A donor in a prolate valley and a magnetic field

The masses along x, y and z are 1, 1 and 5. In effective atomic units H = ½(p_x + A_x)² + ½(p_y + A_y)² + 0.1p_z² − 1/r, with A = 0.025(−y, x, 0) for a field B = 0.05. Enclose E, the lowest level with L_z = m = −1 and even parity under z → −z, in the 3D continuum.

Bounds are rounded outwards (lower ones down, upper ones up). Gaps and percentages come from the printed numbers.

Without the attraction the spectrum starts at E₀ = 0.025, the lowest Landau level.

Lowering every inverse mass to 0.2 and dropping the harmonic term leaves a Coulomb level with n = 2, so E ≥ −1/(2·0.2·2²) − 0.025 ≥ −0.6500. The kinetic energy contains 0.1(p_x² + p_y² + p_z²) and 0.4(p_x² + p_y²). Each can take part of the charge, as a Coulomb problem in 3 and 2 dimensions with n ≥ 2 and 3/2. Shares in the ratio 0.8 : 1.8 give E ≥ −1/5.2 − 0.025 ≥ −0.2174. From above, the trial function r e^(−λr) with nℓ = 2p has ⟨H⟩ = 0.42λ² − 0.5λ − 0.025 + 0.001875/λ², and λ = 0.61 gives E ≤ −0.1686.

To prove E ≥ ε, show that H − ε has no negative eigenvalue. For a share t of the kinetic energy, write H − ε = [t(p² + λ²)/2 − 1/r] + W. The bracket is diagonal in the Sturmians, which are Coulomb functions with the common exponent λ and ⟨1/r⟩ = 1. Its entries are tλn − 1, with n = radial nodes + ℓ + 1, so only the first few are negative. W is a sum of squares ‖Xψ‖². Projecting each Xψ on a few Sturmians can only lower it, and leaves a finite matrix (Bazley–Fox).

Take t = 0.2, λ = 1.6 and ε = −0.2411, so that W = 0.4|p_x − ip_y − 0.025i(x − iy)|² + 0.0000625(x² + y²) + 0.0001 in this sector, where |X|² means X†X. Drop the last term, which is positive. Let c₁ to c₈ be ψ's coefficients on (nℓ) = 2p, 3p, 4p, 4f, 5p, 5f, 6p, 6f. The bracket is nonnegative on all others, and on these it gives
  −0.36c₁² − 0.04c₂² + 0.28c₃² + 0.28c₄² + 0.6c₅² + 0.6c₆² + 0.92c₇² + 0.92c₈².
Projected on n ≤ 4, the term in |p_x − ip_y − 0.025i(x − iy)|² adds
  0.9260(c₁ + 0.4208c₂ − 0.3238c₃ + 0.4070c₄ − 0.1889c₅ + 0.1472c₆ + 0.004564c₇ − 0.002988c₈)²
  + 0.8611(c₂ + 0.08160c₃ − 0.02017c₄ − 0.5210c₅ + 0.4066c₆ + 0.01215c₇ − 0.007956c₈)².
The term in x² + y² adds
  1.831e-4(c₁ − 1.500c₂ + 0.9487c₃ − 0.5164c₄ − 0.2236c₅ + 0.1826c₆)²
  + 3.204e-4(c₂ − 1.897c₃ + 0.2951c₄ + 1.342c₅ − 0.5738c₆ − 0.3381c₇ + 0.2213c₈)²
  + 1.678e-4(c₃ − 1.607c₅ + 0.6803c₇)²
  + 1.918e-4(c₄ − 0.9321c₆ + 0.2727c₈)²
  + 2.428e-5(c₅ − 0.7559c₇)²
  + 1.124e-4(c₆ − 0.4714c₈)².
The sum has the diagonal 0.566, 0.986, 0.384, 0.434, 0.868, 0.763, 0.920, 0.920. Eliminating c₈ down to c₁ gives the pivots 0.920, 0.920, 0.763, 0.811, 0.428, 0.349, 0.540, 0.062. With no negative pivots, E ≥ −0.2411.

Now every square is projected on n ≤ N + 1 and ℓ ≤ max ℓ + 1. The upper bound is Rayleigh–Ritz's on n ≤ N, with its own λ, and both are checked in interval arithmetic.
N | max ℓ | functions | λ | t | lower | upper | gap/binding | seconds, given λ
2 | 1 | 1 | 1.6 | 0.2 | −0.264 | −0.168 | 0.47 | 0.06
3 | 2 | 2 | 1.5 | 0.19 | −0.230 | −0.168 | 0.30 | 0.06
4 | 3 | 4 | 1.4 | 0.2 | −0.1851 | −0.1791 | 0.029 | 0.06
6 | 5 | 9 | 1.4 | 0.2 | −0.18144 | −0.18084 | 0.0029 | 0.06
8 | 7 | 16 | 1.4 | 0.2 | −0.181209 | −0.181111 | 4.8e-4 | 0.06
11 | 10 | 30 | 1.4 | 0.19 | −0.181167 | −0.1811469 | 9.8e-5 | 0.06
15 | 14 | 56 | 2 | 0.1 | −0.1811543 | −0.18115276 | 7.5e-6 | 0.07
21 | 18 | 108 | 2.5 | 0.064 | −0.18115324 | −0.18115311 | 6.3e-7 | 0.09
The binding energy obeys 0.20615311 ≤ E₀ − E ≤ 0.20615324, and relative gaps use its lower end. The earlier lower bounds fall short of the best upper one by 227% (heaviest mass), 18% (split charge) and 29% (the worked projection).

At N = 11 and ε = −0.181167, W = 0.405|p_x − ip_y − 0.025i(x − iy)|² + 0.000059375(x² + y²) + 0.005p_z² + 0.010467. Without the term in |p_x − ip_y − 0.025i(x − iy)|², the bound is −0.64; without x² + y², the bound is −0.18211; without p_z², the bound is −0.1823.

Keeping only the lowest angular momenta, at N = 11 and the same λ, with t searched afresh:
max ℓ | its weight in ψ at N = 21 (uncertified) | lower | upper
1 | 0.9146 | −0.244 | −0.168
3 | 0.0778 | −0.1827 | −0.1793
5 | 0.0069 | −0.18129 | −0.18091
7 | 6.2e-4 | −0.181175 | −0.181123

The best Ritz function's moments (uncertified), with the first trial's in brackets, are ⟨1/r⟩ ≈ 0.332 (0.305), ⟨x² + y²⟩ ≈ 15.7 (16.1), ⟨z²⟩ ≈ 1.38 (4.03), ⟨p_x² + p_y²⟩ ≈ 0.301 (0.298) and ⟨p_z²⟩ ≈ 0.203 (0.0744).

Varying B:
B | E₀ | binding at least | at most
0.015 | 0.0075 | 0.17577 | 0.17578
0.035 | 0.0175 | 0.19370 | 0.19371
0.05 | 0.025 | 0.20615 | 0.20616
0.07 | 0.035 | 0.22159 | 0.22162

The sector's lowest level of H + gp_z² is concave in g, and its slope is the mean ⟨p_z²⟩. So the chords between lower bounds at ±g and E ≤ −0.18115311 enclose that mean.
g | lower at g | lower at −g | mean ≥ | ≤
0.03 | −0.17567554 | −0.18810063 | 0.182 | 0.232
0.003 | −0.18055158 | −0.18176909 | 0.2005 | 0.2054
0.0003 | −0.18109245 | −0.18121418 | 0.2022 | 0.2036